Bounds on the magnetization curve of the spin-1 Heisenberg antiferromagnet on a 1/6-depleted simple cubic lattice, J = (1, 1, 1)

Spins 1 sit on an infinite simple cubic lattice with 1/6 of its sites removed. Its 3D cell has five sites (A1, A2, B1, B2, C), and B2(1,0,0) is B2 shifted by (1,0,0) cells. Each cell's twelve bonds form three symmetry classes:
class 1, J₁ = 1: A1–B2, A1–B2(1,0,0), A2–B1, A2–B1(−1,0,0) (making chains)
class 2, J₂ = 1: A1–C, A1–C(−1,0,0), A2–C(0,0,−1), A2–C(−1,0,−1) (making one-dimensional strands)
class 3, J₃ = 1: A1–B1, A1–B1(0,−1,0), A2–B2, A2–B2(0,1,0) (making chains)
H = Σ J Sᵢ·Sⱼ − h Σ Sᶻᵢ counts each bond once, with ħ = 1. Bound the ground-state energy per site e at every h ≥ 0, and the field h* at which all spins become polarized.

Decimal bounds and ranges are rounded outwards (lower ends down, upper ends up). Gaps come from the rounded bounds.

Let c₁, c₂, c₃ be the mean of ⟨S·S⟩ over each class, and m that of ⟨Sᶻ⟩, which by site letter is m = (2/5)m(A) + (2/5)m(B) + (1/5)m(C). Then e = (4/5)c₁ + (4/5)c₂ + (4/5)c₃ − hm. A piece with total spin T has Tᶻ ≤ T, so any rising line under its levels, plotted against T, is an operator inequality in Tᶻ. Averaged over the piece's symmetry copies, it holds for these means in any state. S₁, S₂, … are a piece's spins as listed, and a sum of spins shares its letter with its quantum number.

The bond A1–B2 has levels −2, −1, 1 at T = 0, 1, 2, so c₁ ≥ max[−2, m(A) + m(B) − 2, 2m(A) + 2m(B) − 3].
The bond A1–C likewise gives c₂ ≥ max[−2, m(A) + m(C) − 2, 2m(A) + 2m(C) − 3].
The bond A1–B1 likewise gives c₃ ≥ max[−2, m(A) + m(B) − 2, 2m(A) + 2m(B) − 3].
(a) On the six-arm star {A1, B1, B2, C, B1(0,−1,0), B2(1,0,0), C(−1,0,0)}, K = S₂+…+S₇ and T = S₁+K give S₁·K = (1/2)T(T+1) − (1/2)K(K+1) − 1. Its lowest level for each T is −2, −3, −4, −5, −6, −7, −1, 6 at T = 0, 1, 2, 3, 4, 5, 6, 7, and Tᶻ averages to m(A) + 4m(B) + 2m(C). So
  2c₁ + 2c₂ + 2c₃ ≥ max[−7, 6m(A) + 24m(B) + 12m(C) − 37, 7m(A) + 28m(B) + 14m(C) − 43].
(b) On the square {A1, A1(1,0,0), C, B2(1,0,0)} (opposite corners first), K = S₁+S₂, L = S₃+S₄ and T = K+L give K·L = (1/2)T(T+1) − (1/2)L(L+1) − (1/2)K(K+1). Its lowest level for each T is −6, −5, −3, 0, 4 at T = 0, 1, 2, 3, 4, and Tᶻ averages to 2m(A) + m(B) + m(C). So
  2c₁ + 2c₂ ≥ max[−6, 2m(A) + m(B) + m(C) − 6, 4m(A) + 2m(B) + 2m(C) − 7, 6m(A) + 3m(B) + 3m(C) − 9, 8m(A) + 4m(B) + 4m(C) − 12].
(c) On the two-arm star {A1, B1, B1(0,−1,0)}, K = S₂+S₃ and T = S₁+K give S₁·K = (1/2)T(T+1) − (1/2)K(K+1) − 1. Its lowest level for each T is −2, −3, −1, 2 at T = 0, 1, 2, 3, and Tᶻ averages to m(A) + 2m(B). So
  2c₃ ≥ max[−3, 2m(A) + 4m(B) − 5, 3m(A) + 6m(B) − 7].

Minimizing e under these, with c₁ ≤ 1, c₂ ≤ 1, c₃ ≤ 1, |m(A)| ≤ 1, |m(B)| ≤ 1 and |m(C)| ≤ 1, gives a broken line:
h | optimal c₁, c₂, c₃ | optimal m(A), m(B), m(C) | e ≥
0 to 6 | −1, −4/3, −7/6 | −1/3, 5/6, 1 | −14/5 − (2/5)h
6 to 150/19 | −2/3, −5/6, −3/4 | 1/12, 5/6, 1 | −9/5 − (17/30)h
150/19 to 9 | −3/7, −3/7, −1/2 | 2/7, 6/7, 1 | −38/35 − (23/35)h
9 to 119/11 | −1/10, 1/10, 1/40 | 11/20, 9/10, 1 | 1/50 − (39/50)h
above 119/11 | 1, 1, 1 | 1, 1, 1 | 12/5 − h
As e is concave in h, and its slope is at least −1, only the corners need proof, each by a positive combination of the inequalities:
  h = 0: e = (4/5)(c₁ + c₂ + c₃) ≥ −14/5
  h = 6: e = (2/5)(−m(C)) + (4/5)(c₁ + c₂ − 2m(A) − m(B) − m(C)) + (4/5)(c₃ − m(A) − 2m(B)) ≥ −2/5 − 14/5 − 2 = −26/5
  h = 150/19: e = (18/95)(−m(C)) + (4/95)(c₁ + c₂ + c₃ − 3m(A) − 12m(B) − 6m(C)) + (36/95)(2c₁ + 2c₂ − 6m(A) − 3m(B) − 3m(C)) + (72/95)(c₃ − m(A) − 2m(B)) ≥ −18/95 − 74/95 − 324/95 − 36/19 = −596/95
  h = 9: e = (3/5)(−m(C)) + (2/5)(2c₁ + 2c₂ − 6m(A) − 3m(B) − 3m(C)) + (2/5)(2c₃ − 3m(A) − 6m(B)) ≥ −3/5 − 18/5 − 14/5 = −7
  h = 119/11: e = (21/55)(−m(C)) + (42/55)(c₁ − 2m(A) − 2m(B)) + (42/55)(c₂ − 2m(A) − 2m(C)) + (1/55)(2c₁ + 2c₂ + 2c₃ − 7m(A) − 28m(B) − 14m(C)) + (21/55)(2c₃ − 3m(A) − 6m(B)) ≥ −21/55 − 126/55 − 126/55 − 43/55 − 147/55 = −463/55

Trial states give upper bounds. In the cone state the spins have azimuth 0° at A1, 0° at A2, 180° at B1, 180° at B2, 180° at C in every cell, and one polar angle θ. So e ≤ −(12/5) sin²θ + (12/5) cos²θ − h cos θ, which is least at cos θ = (5/48)h, up to 1.
State 1 has A1 and A2 down and the rest up: c₁ = −1, c₂ = −1, c₃ = −1 and m = 1/5, so e ≤ −12/5 − (1/5)h.
State 2 has all spins up: c₁ = 1, c₂ = 1, c₃ = 1 and m = 1, so e ≤ 12/5 − h.

The pieces are added one at a time below. Gaps are relative to 2.400, the size of the trial energy at h = 0. The last column is what the inequalities allow once e is at most the trial energy, before that is rounded.
h | e ≥ from bonds | with (a) | with (b) | with (c) | e ≤ | gap | m over its saturated value
0 | −4.800 | −2.800 | −2.800 | −2.800 | −2.400 (state 1) | 17% | ≤ 0.47
2 | −5.200 | −3.800 | −3.680 | −3.600 | −2.800 (state 1) | 33% | ≤ 0.59
4 | −5.600 | −4.800 | −4.560 | −4.400 | −3.233 (cone) | 49% | 0.10 to 0.76
6 | −6.000 | −5.800 | −5.440 | −5.200 | −4.275 (cone) | 39% | 0.24 to 0.86
8 | −7.200 | −6.934 | −6.587 | −6.343 | −5.733 (cone) | 25% | 0.36 to 0.96
10 | −8.400 | −8.067 | −7.867 | −7.780 | −7.600 (state 2) | 7.5% | 0.63 to 1.00

Above h = 119/11 the lower bound equals the polarized state's energy, so h* ≤ 119/11. The cone is lower than that state up to h = 48/5. Small tilts εu, with u = 3, 3, −2, −2, −2 on A1, A2, B1, B2, C, do better. As Σ(uᵢ − uⱼ)² is 100, 100 and 100 by class, they change a cell's energy by ε²/2 times hΣSᵢuᵢ² − ΣJSᵢSⱼ(uᵢ − uⱼ)² = 30h − 300, which is negative for h < 10. So 10.000 ≤ h* ≤ 10.819.